Ground-state energy of a 3:2 mixture of vortices with Z = 3 and 4 in 2 dimensions

Classical vortices of the species P and Q, with charges Z = 3 and 4, fill a plane in the proportions 3:2. The pair energy is −Z_i Z_j ln r. A rigid background of charge density −1 neutralizes them, so a formula unit takes the area 17. Bound E₀, the infimum of the energy per formula unit P₃Q₂ over all periodic arrangements, with any cell.

Bounds are rounded outwards (lower ones down, upper ones up). Gaps and other differences come from the printed bounds.

Spread each charge over a disc of radius a. That can only lower the repulsions, and the smeared system's field energy is nonnegative. Undoing the self-energy and the change in the background's attraction leaves (Z²/2)(ln a − 1/4) − πZa²/4 per particle (Onsager, Lieb and Narnhofer). With one radius for all, the best area is ΣZ²/ΣZ = 59/17, so a = 1.051 and E₀ ≥ −20.656 (bounds use the unrounded a). It's better to let each cover just the background that it neutralizes, which gives Z²(½ ln a − 3/8):
species | a | bound per particle | number
P | 0.97721 | −3.478765 | 3
Q | 1.1284 | −5.033743 | 2
The sum is E₀ ≥ −20.5038.

Neutral crystals can coexist as thick slabs, and their energies add. The table gives Ewald energies per particle. It has the pure crystals and the best compounds tried (overall or for this composition), whose free parameters are tuned within a range.
formula | structure type | if unmixed | change | value, at most
P | triangular | – | – | −3.4731507
Q | triangular | – | – | −5.0237619
PQ₂ | centred honeycomb | −4.5068915 | 0.010 | −4.4968678
PQ₂ | double rows (b/a = 4.93) | −4.5068915 | 0.013 | −4.4937318
P₂Q | centred honeycomb | −3.9900211 | 0.0065 | −3.9835247
PQ₃ | centred kagome | −4.6361091 | 0.019 | −4.6175631
The lowest combination with the right composition is 3 P + 2 Q, with E ≤ −20.46697. This state is 0.03683 above the better smearing bound. Overlaps account (from unrounded values) for 5.8% (P–P) and 6.8% (Q–Q), and field energy for the rest.

More generally, replace each pair energy by a smooth h_ij(r) that is no larger. If the matrix of Fourier transforms ĥ_ij(k) is positive semidefinite, the sum of h over all pairs and self-pairs is a sum of squares over k, so keeping k = 0 alone gives E₀ ≥ [Σ n_i n_j ∫(h_ij − v_ij)/17 − Σ n_i h_ii(0)]/2, where n = 3, 2 and v_ij is the true pair energy. A semidefinite program takes h_ij as a Gaussian-smoothed pair energy plus a polynomial in r² times a Gaussian, and interval arithmetic verifies it. Its dual is the relaxed optimum, a set of neighbour shells (uncertified, and counted only above 0.02 neighbours) that no crystal need have. The uniform discs aren't among these functions, which is why a low degree can do worse. The table has the nearest shell of each kind of pair. Gaps are relative to ΣZ² = 59, the coupling of a formula unit.
method | P around P | Q around P | Q around Q | lower bound | gap | seconds (per Gaussian width)
one radius | – | – | – | −20.656 | 0.32% | –
own radii | – | – | – | −20.5038 | 0.062% | –
degree 3 | 4.39 at 1.88 | 1.91 at 2.03 | 3.68 at 2.18 | −20.5268 | 0.10% | 0.4
degree 7 | 3.79 at 1.86 | 2.06 at 2.01 | 3.23 at 2.16 | −20.47296 | 0.010% | 0.8
degree 15 | 2.94 at 1.86 | 2.83 at 2.01 | 2.12 at 2.16 | −20.46842 | 0.0025% | 1.7
degree 25 | 2.8 at 1.86 | 2.96 at 2.01 | 1.94 at 2.16 | −20.46828 | 0.0022% | 3.1
So −20.46828 ≤ E₀ ≤ −20.46697. For comparison, P has 6 P around P at 1.86; Q has 6 Q around Q at 2.15.

Do the species mix? For one species with Z = 1 at density 1, the same method proves an energy ε of at least −0.66055872 per particle. By scaling, a fully separated state, whatever its crystals, has E ≥ Σ n Z²(ε + ¼ ln Z) ≥ −20.46698, and the pure crystals above give E ≤ −20.46697. No trial state here is below −20.46698, so the bounds only show that mixing saves at most 0.00131 per formula unit.